The order of the low levels of BHe⁵⁺ at R = 0.5 bohr

Two electrons move in the continuum around fixed nuclei: B and He are a distance R apart, where R = 0.5. In atomic units Ĥ = h₁ + h₂ + 1/r₁₂, with h = −∇²/2 − 5/r_B − 2/r_He. Energies omit the nuclear repulsion, 10/0.5 = 20. The point group is C∞v, of whose rotations about the z axis only multiples of 45° are used to sort the states. Levels are numbered 1¹Σ⁺, 2¹Σ⁺, … in each sector. How much of their order can be proved?

Bounds are rounded outwards (lower ones down, upper ones up). Gaps come from the printed numbers.

The states of h below −2.1 are counted by the eigenvalues above 1 of its Birman–Schwinger kernel. Expanding that in 1300 Sturmians, with a bound on the rest, shows that eigenvalue number 15 is at most 0.881, so there are only 14: 6×σ + 3×π + δ. Gaussian orbitals |i⟩ approximate those, and 5×σ + 3×π + δ more allow for correlation. Bounds on their residuals prove h ≥ Σ eᵢ|i⟩⟨i| − 2.1(1 − P), where P projects on all 27. These are the main ones used below, with their radius about the centre of charge, their mean inverse distance from each kind of centre (which shows where they sit) and their e:

orbital | √⟨r²⟩ | ⟨1/r_B⟩ | ⟨1/r_He⟩ | e
1σ | 0.354 | 4.97 | 2.19 | −16.618
2σ | 0.699 | 1.94 | 2.64 | −7.221
1π | 0.873 | 1.52 | 1.34 | −5.527
3σ | 1.13 | 1.41 | 0.99 | −4.930
4σ | 1.8 | 0.81 | 0.95 | −2.971

Without repulsion a configuration has its bare energy, the sum of its e. A state with an electron outside P is only known to lie above −16.618 − 2.1 = −18.718, a ceiling on every bound from these orbitals. Bazley's projection restores part of the repulsion: by Cauchy–Schwarz, 1/r₁₂ is at least the operator that is (Q r₁₂ Q)⁻¹ on a set Q of configurations and 0 elsewhere, so that replacement lowers every level. Here Q holds all 729 products, and the true Ĥ in the same space gives upper bounds (16 s). Each gap is relative to the level's distance below the one-electron ion at −16.616.

level | leading configuration (uncertified) | its bare energy | lower | upper | gap
1¹Σ⁺ | (1σ)² 99% | −16.618 − 16.618 = −33.236 | −30.428 | −30.236 | 1.4%
1³Σ⁺ | 1σ 2σ 99% | −16.618 − 7.221 = −23.839 | −22.427 | −22.405 | 0.38%
2¹Σ⁺ | 1σ 2σ 97% | −16.618 − 7.221 = −23.839 | −22.061 | −21.954 | 2.0%
1³Π | 1σ 1π 98% | −16.618 − 5.527 = −22.145 | −20.881 | −20.863 | 0.42%
1¹Π | 1σ 1π 96% | −16.618 − 5.527 = −22.145 | −20.726 | −20.678 | 1.2%
2³Σ⁺ | 1σ 3σ 98% | −16.618 − 4.930 = −21.548 | −20.508 | −20.496 | 0.31%
3¹Σ⁺ | 1σ 3σ 96% | −16.618 − 4.930 = −21.548 | −20.359 | −20.316 | 1.2%
3³Σ⁺ | 1σ 4σ 97% | −16.618 − 2.971 = −19.589 | −18.916 | −18.876 | 1.8%
4¹Σ⁺ | 1σ 4σ 97% | −16.618 − 2.971 = −19.589 | −18.857 | −18.777 | 3.7%

The same calculation puts every other level at −18.718 or above, so exactly 4·1 + 1·2 + 3·3 + 1·6 = 21 states lie lower, counting each level's spin and spatial degeneracy. The proved order is 1¹Σ⁺ < 1³Σ⁺ < 2¹Σ⁺ < 1³Π < 1¹Π < 2³Σ⁺ < 3¹Σ⁺ < 3³Σ⁺ < 4¹Σ⁺.

Separate Temple–Lehmann bounds with correlated Gaussians narrow 1¹Σ⁺ to [−30.2440970, −30.2440857], 1³Σ⁺ to [−22.408824, −22.408503], 2¹Σ⁺ to [−21.96752, −21.96719], 1³Π to [−20.866263, −20.865869] and 3¹Σ⁺ to [−20.32128, −20.32086].

Where one configuration makes up at least half of both a triplet and a singlet of the same symmetry, the best of these enclosures test Hund's rule. The means are those of the pure configuration in each spin:

configuration | levels | ⟨r₁₂⟩ | ⟨1/r₁₂⟩ | singlet − triplet | lower level
1σ 2σ | 1³Σ⁺, 2¹Σ⁺ | 0.800, 0.694 | 1.47, 2.00 | [0.440983, 0.441634] | triplet
1σ 1π | 1³Π, 1¹Π | 0.896, 0.828 | 1.33, 1.59 | [0.139869, 0.188263] | triplet
1σ 3σ | 2³Σ⁺, 3¹Σ⁺ | 1.08, 1.06 | 1.09, 1.32 | [0.17472, 0.18714] | triplet
1σ 4σ | 3³Σ⁺, 4¹Σ⁺ | 1.72, 1.71 | 0.718, 0.803 | [0.019, 0.139] | triplet